Is there a gap in a qubit chain with the move 010 ↔ 110?

Each site of an infinite chain has the states |0⟩, |1⟩, and H = Σhᵢ, where hᵢ acts on 3 consecutive sites as P₁ + 2P₂, with orthogonal projectors on
P₁: |010⟩ + 3|110⟩
P₂: the span of |001⟩, |011⟩, |101⟩
Bound Δ, the infimum of the positive spectrum over all finite defects and domain walls between zero-energy states.

All bounds are rounded outwards (lower ones down, upper ones up). The percentage width comes from the printed bounds, as does the percentage after “at least”, which is rounded down.

Up to period 3, the repeating patterns on which no term acts are 0 and 1.

Upper bounds. H maps a finite defect in such patterns only to other shapes and positions of it, and any positive level among these is at least Δ. A search of hundreds of defects for low levels gave these examples:
- …000 10 111… and …000 110 111… form a closed class, which stays in place. On it 10H = [[61,3], [3,89]]. Here the lowest level is (75 − √205)/10 ≤ 6.069.
- …000 111… cannot move. On it H = 4.
- …000 1 000… and …000 11 000… form a closed class, which stays in place. On it 10H = [[21,3], [3,49]]. Here the lowest level is (35 − √205)/10 ≤ 2.069.
- …111 000… reaches more than 1000 shapes. Keeping 3, 10, 40, 200, 1000 of them, always adding the narrowest neighbour (widths up to 4, 8, 12, 16, 20), and minimizing ⟨H²⟩/⟨H⟩, which ignores zero modes, gives Δ ≤ 0.857592, 0.857569, 0.857569, 0.857569, 0.857569.

On 4 sites, h₁+h₂ splits the strings on which it acts into connected classes:
0001 (and 2 more with this spectrum): 2
0010 0110 (and 1 more with this spectrum): [[21,3], [3,29]]/10, eigenvalues 2, 3
0011 (and 1 more with this spectrum): 4
0100 1100: [[1,3], [3,9]]/10, eigenvalues 0, 1
1010 1110: [[21,3], [3,9]]/10, characteristic polynomial 5x² − 15x + 9, eigenvalues (15 − 3√5)/10, (15 + 3√5)/10

On 5 sites, h₁+h₂+h₃ has these classes:
00001 (and 2 more with this spectrum): 2
00010 00110 (and 1 more with this spectrum): [[21,3], [3,49]]/10, characteristic polynomial 5x² − 35x + 51, eigenvalues (35 − √205)/10, (35 + √205)/10
00011 (and 3 more with this spectrum): 4
00100 01100 (and 1 more with this spectrum): [[21,3], [3,29]]/10, eigenvalues 2, 3
00101 01101 (and 1 more with this spectrum): [[41,3], [3,49]]/10, eigenvalues 4, 5
01000 11000: [[1,3], [3,9]]/10, eigenvalues 0, 1
01010 01110 11010 11110: [[22,3,3,0], [3,29,0,0], [3,0,30,3], [0,0,3,9]]/10, characteristic polynomial 500x⁴ − 4500x³ + 14350x² − 18750x + 8091, eigenvalues 0.857, 2.01, 2.95, 3.18
10100 11100: [[21,3], [3,9]]/10, characteristic polynomial 5x² − 15x + 9, eigenvalues (15 − 3√5)/10, (15 + 3√5)/10
10101 11101: [[41,3], [3,29]]/10, characteristic polynomial 5x² − 35x + 59, eigenvalues (35 − 3√5)/10, (35 + 3√5)/10

A short certificate, checked exactly, is M = 0.8{h₁,h₂} + 0.2{h₂,h₃} + {h₁,h₃} + ΣᵢΣ_P aᵢ(P) g(P) Pᵢ ≥ 0, where h = Σg(P) P:
projector | g | a₁, a₂, a₃ | g − Σa
P₁ | 1 | 0.01, 0.12, 0.08 | 0.79
P₂ | 2 | 1.07, 0.1, 0.04 | 0.79
The anticommutators have total weight 1 at each distance up to 2, as in H², and farther terms commute and have products ≥ 0. So the translates of M add up to at most H² − 0.79H, and Δ ≥ 0.79. On each class of connected states on which a term acts, M is
00001 (and 1 more with this spectrum): 2/25
00010 00110 (and 1 more with this spectrum): [[72,216], [216,3283]]/250, characteristic polynomial 6250x² − 83875x + 18972, eigenvalues 0.230, 13.2
00011 (and 1 more with this spectrum): 47/25
00100 01100: [[618,249], [249,1282]]/250, eigenvalues 107/50, 273/50
00101 01101: [[2658,309], [309,3482]]/250, eigenvalues 511/50, 717/50
00111 (and 1 more with this spectrum): 437/50
01000 11000: [[1,3], [3,9]]/1000, eigenvalues 0, 1/100
01001 11001: [[481,1203], [1203,3689]]/1000, eigenvalues 2/25, 409/100
01010 01110 11010 11110: [[629,774,1023,90], [774,5812,90,0], [1023,90,3357,414], [90,0,414,72]]/1000, eigenvalues 0.0146, 0.207, 3.70, 5.95
01011 11011: [[2601,2163], [2163,8369]]/1000, eigenvalues 47/25, 909/100
01111: 107/50
10100 11100: [[618,129], [129,27]]/250, characteristic polynomial 12500x² − 32250x + 9, eigenvalues 0.000279, 2.58
10101 11101: [[2658,189], [189,227]]/250, eigenvalues 0.850, 10.7

Lower bounds. Let εₘ be the least nonzero level of m consecutive terms with open ends. Terms more than 2 apart commute, so their products are ≥ 0, and ‖h‖ ≤ 2. Squaring the block and adding its translates, as Knabe did, then gives Δ ≥ (mεₘ − 2² × 2)/(m − 2), which no length below makes positive. More flexibly, a semidefinite program makes Σᵢⱼhᵢhⱼ/(m − |i − j|) − γΣhᵢ/m + Y⊗1 − 1⊗Y ≥ 0 on the block, where Y acts on the excited states of m − 1 terms, within each class of strings that they connect. Over all translates Y cancels and only distant products are missing, so H² ≥ γH and Δ ≥ γ.
m | largest matrix | εₘ ≥ | in the class of | unknowns in Y | γ | seconds
3 | 4 | 0.8291 | 10100 | 15 | 0.8563 | 0.05
4 | 4 | 0.8291 | 101000 | 42 | 0.857548 | 0.09
5 | 8 | 0.8291 | 1010000 | – | not run | 0.03
6 | 8 | 0.8291 | 10100000 | – | not run | 0.04
7 | 16 | 0.8291 | 101000000 | – | not run | 0.07
8 | 16 | 0.8291 | 1010000000 | – | not run | 0.1
9 | 32 | 0.8291 | 10100000000 | – | not run | 0.2

What mattered at m = 4. Each version of that inequality is limited by a worst block state (uncertified), whose products at distance 0, 1, … add up to about the best γ, in units of its energy. With Y = 0 it has 18, 82, ≈0, ≈0% of its energy on successive terms, whereas Y forces equal shares.
version | % of its energy in the leading parts of h | products by distance | γ
Y = 0 | P₁: 82, P₂: 18 | 1.179, −0.457, ≈0, ≈0 | 0.721
no products beyond distance 2 | P₁: 95, P₂: 5 | 1.047, −0.109, −0.081 | 0.85699
full | P₁: 95, P₂: 5 | 1.046, −0.108, −0.081, 0.0004 | 0.857548

So 0.857548 ≤ Δ ≤ 0.857569, a width of 0.0024% of the upper bound. The level ε₉ ≤ 0.8292, with 13, 87, ≈0, ≈0, ≈0, ≈0, ≈0, ≈0, ≈0% of its energy on successive terms, lies at least 3.3% below Δ: the ends put it inside the bulk gap.